A sum of squares for free fermions on a graph of five sites and seven bonds

The c are fermion operators, and n = c†c. There are N particles. Enclose the lowest eigenvalue E₀ of
  (a) H = −n₂ − (2c†₁c₂ + 2c†₁c₃ + 2c†₁c₄ + 2c†₂c₅ + 2c†₃c₄ + 2c†₃c₅ + 2c†₄c₅ + h.c.); N = 3
  (b) H = −n₂ + n₃ + n₄ − (c†₁c₂ + c†₁c₃ + c†₁c₄ + c†₂c₅ − 2c†₃c₄ + c†₃c₅ + c†₄c₅ + h.c.); N = 3

Bounds are rounded outwards (lower ones down, upper ones up). Unless stated otherwise, percentages come from the rounded numbers as printed.

(a) The aim is to write the energy as a constant plus squares A†A, whose means cannot be negative. H is unchanged by complex conjugation and the site permutations (1 5) and (3 4). Average the ground state over the group that these generate, and write ≃ between operators that then have equal means. Then H ≃ −n₂ − 8c†₁c₂ − 16c†₁c₃ − 4c†₃c₄. Take
  A₁ = 2c₁ − 2c₂ − 3c₃ + 2c₅
    A₁†A₁ = 4n₁ + 4n₂ + 9n₃ + 4n₅ − (4c†₁c₂ + 6c†₁c₃ − 4c†₁c₅ − 6c†₂c₃ + 4c†₂c₅ + 6c†₃c₅ + h.c.) ≃ 8n₁ + 4n₂ + 9n₃ − 16c†₁c₂ − 24c†₁c₃ + 8c†₁c₅ + 12c†₂c₃
  A₂ = 4c†₁ + c†₂ + 4c†₃ + 4c†₄ + 2c†₅
    A₂†A₂ = 53 − 16n₁ − n₂ − 16n₃ − 16n₄ − 4n₅ − (4c†₁c₂ + 16c†₁c₃ + 16c†₁c₄ + 8c†₁c₅ + 4c†₂c₃ + 4c†₂c₄ + 2c†₂c₅ + 16c†₃c₄ + 8c†₃c₅ + 8c†₄c₅ + h.c.) ≃ 53 − 20n₁ − n₂ − 32n₃ − 12c†₁c₂ − 96c†₁c₃ − 16c†₁c₅ − 16c†₂c₃ − 32c†₃c₄
  A₃ = 3c†₂ + 2c†₅
    A₃†A₃ = 13 − 9n₂ − 4n₅ − (6c†₂c₅ + h.c.) ≃ 13 − 4n₁ − 9n₂ − 12c†₁c₂
  (Σn − 3) ≃ −3 + 2n₁ + n₂ + 2n₃, whose mean is 0
Let W = 8A₁†A₁ + 6A₂†A₂ + 15A₃†A₃ + 60(Σn − 3), and compare it with the energy term by term:
operator | coefficient in W | in 48H
c†₁c₂ | 8·(−16) + 6·(−12) + 15·(−12) = −380 | −384
c†₁c₃ | 8·(−24) + 6·(−96) = −768 | −768
c†₃c₄ | 6·(−32) = −192 | −192
n₂ | 8·4 + 6·(−1) + 15·(−9) + 60 = −49 | −48
n₁ | 8·8 + 6·(−20) + 15·(−4) + 60·2 = 4 | 0
c†₁c₅ | 8·8 + 6·(−16) = −32 | 0
c†₂c₃ | 8·12 + 6·(−16) = 0 | 0
n₃ | 8·9 + 6·(−32) + 60·2 = 0 | 0
1 | 6·53 + 15·13 + 60·(−3) = 333 | 0
So 48H ≃ W − 333 − 4n₁ + n₂ − 4c†₁c₂ + 32c†₁c₅. As ⟨W⟩ ≥ 0 and products of n's have means in [0, 1] and the other terms in [−½, ½], E₀ ≥ (−333 − 4 − 2 − 16)/48 = −355/48 ≥ −7.3959.

For an upper bound, take the state (unnormalized; a ket lists its sites' occupations, and its own creation operators stand in the order of those sites):
  4|11100⟩ + 4|11010⟩ + 5|11001⟩ − 3|10101⟩ − 3|10011⟩ − 4|01101⟩ − 4|01011⟩ on sites 1, 2, 3, 4 and 5, with ⟨c†₁c₂⟩ = ⟨c†₂c₅⟩ = 24/107, ⟨c†₁c₃⟩ = ⟨c†₁c₄⟩ = ⟨c†₃c₅⟩ = ⟨c†₄c₅⟩ = 20/107, ⟨c†₃c₄⟩ = 41/107, ⟨n₂⟩ = 89/107
This gives −8·(24/107) − 16·(20/107) − 4·(41/107) = −676/107 from the hopping and −89/107 from the site terms. So ⟨H⟩ = −765/107 ≤ −7.1495.

Hence −7.3959 ≤ E₀ ≤ −7.1495, a gap of 3.9% of the energy that the trial state gains by hopping (6.318). Numerically (uncertified) E₀ ≈ −7.1529, so the lower bound has 99% of the slack. Of the unrounded lower bound's slack in the ground state, in shares rounded to add up, the squares in turn hold 12%, under 1%, 4%, and the leftover terms 84%.

(b) Average as before. Then H ≃ −n₂ + 2n₃ − 4c†₁c₂ − 8c†₁c₃ + 4c†₃c₄. Take
  A₁ = 5c₁ − 2c₂ − 10c₃ − 9c₄ + 5c₅
    A₁†A₁ = 25n₁ + 4n₂ + 100n₃ + 81n₄ + 25n₅ − (10c†₁c₂ + 50c†₁c₃ + 45c†₁c₄ − 25c†₁c₅ − 20c†₂c₃ − 18c†₂c₄ + 10c†₂c₅ − 90c†₃c₄ + 50c†₃c₅ + 45c†₄c₅ + h.c.) ≃ 50n₁ + 4n₂ + 181n₃ − 40c†₁c₂ − 380c†₁c₃ + 50c†₁c₅ + 76c†₂c₃ + 180c†₃c₄
  A₂ = 3c†₁ + 6c†₂ + 3c†₃ + 5c†₅
    A₂†A₂ = 79 − 9n₁ − 36n₂ − 9n₃ − 25n₅ − (18c†₁c₂ + 9c†₁c₃ + 15c†₁c₅ + 18c†₂c₃ + 30c†₂c₅ + 15c†₃c₅ + h.c.) ≃ 79 − 34n₁ − 36n₂ − 9n₃ − 96c†₁c₂ − 48c†₁c₃ − 30c†₁c₅ − 36c†₂c₃
  A₃ = 6c†₃ − 5c†₄
    A₃†A₃ = 61 − 36n₃ − 25n₄ + (30c†₃c₄ + h.c.) ≃ 61 − 61n₃ + 60c†₃c₄
  (Σn − 3) ≃ −3 + 2n₁ + n₂ + 2n₃, whose mean is 0
Let W = A₁†A₁ + 2A₂†A₂ + A₃†A₃ + 9(Σn − 3):
operator | in W | in 60H
c†₁c₂ | −40 + 2·(−96) = −232 | −240
c†₁c₃ | −380 + 2·(−48) = −476 | −480
c†₃c₄ | 180 + 60 = 240 | 240
n₂ | 4 + 2·(−36) + 9 = −59 | −60
n₃ | 181 + 2·(−9) − 61 + 9·2 = 120 | 120
n₁ | 50 + 2·(−34) + 9·2 = 0 | 0
c†₁c₅ | 50 + 2·(−30) = −10 | 0
c†₂c₃ | 76 + 2·(−36) = 4 | 0
1 | 2·79 + 61 + 9·(−3) = 192 | 0
So 60H ≃ W − 192 − n₂ − 8c†₁c₂ − 4c†₁c₃ + 10c†₁c₅ − 4c†₂c₃. Thus E₀ ≥ (−192 − 1 − 4 − 2 − 5 − 2)/60 = −103/30 ≥ −3.4334.

For an upper bound, take the state:
  4|11100⟩ − 4|11010⟩ − 2|10110⟩ − 5|10101⟩ + 5|10011⟩ − 4|01101⟩ + 4|01011⟩ + 2|00111⟩ on sites 1, 2, 3, 4 and 5, with ⟨c†₁c₂⟩ = ⟨c†₂c₅⟩ = 20/61, ⟨c†₁c₃⟩ = ⟨c†₁c₄⟩ = ⟨c†₃c₅⟩ = ⟨c†₄c₅⟩ = 5/61, ⟨c†₃c₄⟩ = −57/122, ⟨n₂⟩ = 32/61, ⟨n₃⟩ = ⟨n₄⟩ = 65/122
This gives −4·(20/61) − 8·(5/61) + 4·(−57/122) = −234/61 from the hopping and −32/61 + 2·(65/122) = 33/61 from the site terms. So ⟨H⟩ = −201/61 ≤ −3.2950.

Hence −3.4334 ≤ E₀ ≤ −3.2950, a gap of 3.6% of the energy that the trial state gains by hopping (3.836). Numerically E₀ ≈ −3.2971, so the lower bound has 98% of the slack. The squares hold 6%, under 1%, 6%, and the leftover terms 88%.